A four-state model of the dipole moment μ_z of HSC, bounded by hand

HSC lies in the yz plane, with z pointing from S to C and H on the +y side. It has S–H = 1.39 Å, S–C = 1.65 Å and ∠HSC = 104°. Take the Coulomb Hamiltonian Ĥ of 9 electrons (14 more are frozen) in 8 orbitals: 7a′² 8a′² 2a″² 9a′² 10a′¹ of Hartree–Fock (ROHF) in cc-pVDZ, and the 3 virtual combinations closest to the STO-3G space. A is the dipole moment μ_z, Σqz over all charges q, about the centre of nuclear charge (in D).

Keep only the ROHF determinant Φ and the normalized parts 2a″ 9a′ → 3a″ 12a′ of ĤΦ, 2a″ → 3a″ of AΦ and 9a′² → 3a″² of ĤΦ. In that order, rounding defines a finite model. With rows separated by semicolons, the energy above Φ's, in 0.01 Eh, is
H = [0, 10, 0, 4; 10, 102, −16, 0; 0, −16, 41, 1; 4, 0, 1, 50],
and A = −2.139 + 0.1B, with
B = [0, 0, 39, 0; 0, −29, 43, 0; 39, 43, −53, 0; 0, 0, 0, −3].
Enclose ⟨B⟩ in the lowest eigenvector ψ of H, whose eigenvalue is E₀. Bounds are rounded outwards.

The bounds on s² and 2sΔ, and the second proof's energy U, are rounded up before they are used. Widths and the percentage come from the printed numbers.

Without its first row and column, H has Gershgorin discs that start at 102 − 16 = 86, 41 − 16 − 1 = 24 and 50 − 1 = 49. By interlacing, its second eigenvalue is at least β = 24. The discs of B give −135 ≤ B ≤ 39. A trial vector with mean energy U and variance σ² is within an angle of ψ whose sine s obeys s² ≤ σ²/(σ² + (β − U)²). If B has mean b and variance Δ² in it, splitting ψ along and across it gives b − 2sΔ − s²(b + 135) ≤ ⟨B⟩ ≤ b + 2sΔ + s²(39 − b).

Φ itself has U = b = 0, σ² = 10² + 4² = 116 and Δ² = 39² = 1521. So s² ≤ 116/(116 + 24²) ≈ 0.168, 2sΔ ≤ 32.0, and ⟨B⟩ lies in [−55, 39].

First-order perturbation theory gives (1, −10/102, 0/41, −4/50), and 20 times that rounds to v = (20, −2, 0, −2). Then v·v = 408, Hv = (−28, −4, 30, −20) and Bv = (0, 58, 694, 6), so U = −512/408 ≈ −1.25490, σ² = 2100/408 − U² ≈ 3.5723, b = −128/408 ≈ −0.314 and Δ² = 485036/408 − b² ≈ 1189. So s² ≤ 3.5723/(3.5723 + 25.255²) ≈ 0.00557, 2sΔ ≤ 5.15, and ⟨B⟩ lies in [−7, 6].

Correcting each entry but the first by its residual over H_ii − U gives (20, −2 + 6.5/103.3, −30/42.3, −2 + 22.5/51.3), and 5 times that rounds to v = (100, −10, −4, −8). Then v·v = 10180, Hv = (−132, 44, −12, −4) and Bv = (−156, 118, 3682, 24), so U = −13560/10180 ≈ −1.332024, σ² = 19520/10180 − U² ≈ 0.14320, b = −31700/10180 ≈ −3.114 and Δ² = 13595960/10180 − b² ≈ 1326. So s² ≤ 0.14320/(0.14320 + 25.332²) ≈ 0.000224, 2sΔ ≤ 1.09, and ⟨B⟩ lies in [−4.3, −2.0].

A second proof needs no gap. If H + λB − L is positive, its mean in ψ gives λ⟨B⟩ ≥ L − E₀ ≥ L − U, with U = −1.332 from the last v. Each L is just under the lowest eigenvalue of H + λB, found numerically, at the best of 12 round λ of each sign. For λ = 0.01 and L = −1.3661 that matrix is [1.3661, 10, 0.39, 4; 10, 103.0761, −15.57, 0; 0.39, −15.57, 41.8361, 1; 4, 0, 1, 51.3361]. Eliminating from the last row up, exactly but shown rounded, leaves [1.05443, 10, 0.31208; 10, 103.0761, −15.57; 0.31208, −15.57, 41.81662], then [1.0521, 10.1162; 10.1162, 97.27877], and finally 1.0521 − 10.1162²/97.27877 ≈ 0.0001. All pivots are positive, so ⟨B⟩ ≥ (−1.3661 + 1.332)/0.01 = −3.41.

For λ = −0.01 and L = −1.3081 that matrix is [1.3081, 10, −0.39, 4; 10, 103.5981, −16.43, 0; −0.39, −16.43, 42.8381, 1; 4, 0, 1, 51.3381]. Eliminating from the last row up, exactly but shown rounded, leaves [0.99644, 10, −0.46791; 10, 103.5981, −16.43; −0.46791, −16.43, 42.81862], then [0.99133, 9.82046; 9.82046, 97.29372], and finally 0.99133 − 9.82046²/97.29372 ≈ 9×10⁻⁵. All pivots are positive, so ⟨B⟩ ≤ (−1.3081 + 1.332)/(−0.01) = −2.39.

The second proof's interval is 2.3 times narrower than the first proof's best. Together they put ⟨B⟩ in [−3.41, −2.39], and this model's ⟨A⟩ in [−2.48, −2.378] D. Diagonalization (uncertified) gives E₀ = −1.3337, a second eigenvalue of 37.1 against β = 24, and ⟨B⟩ = −2.897, of whose size the width is 35%. With all ²A′ states of these orbitals, ⟨A⟩ would be −2.48; the bounds cover neither the truncation nor the rounding.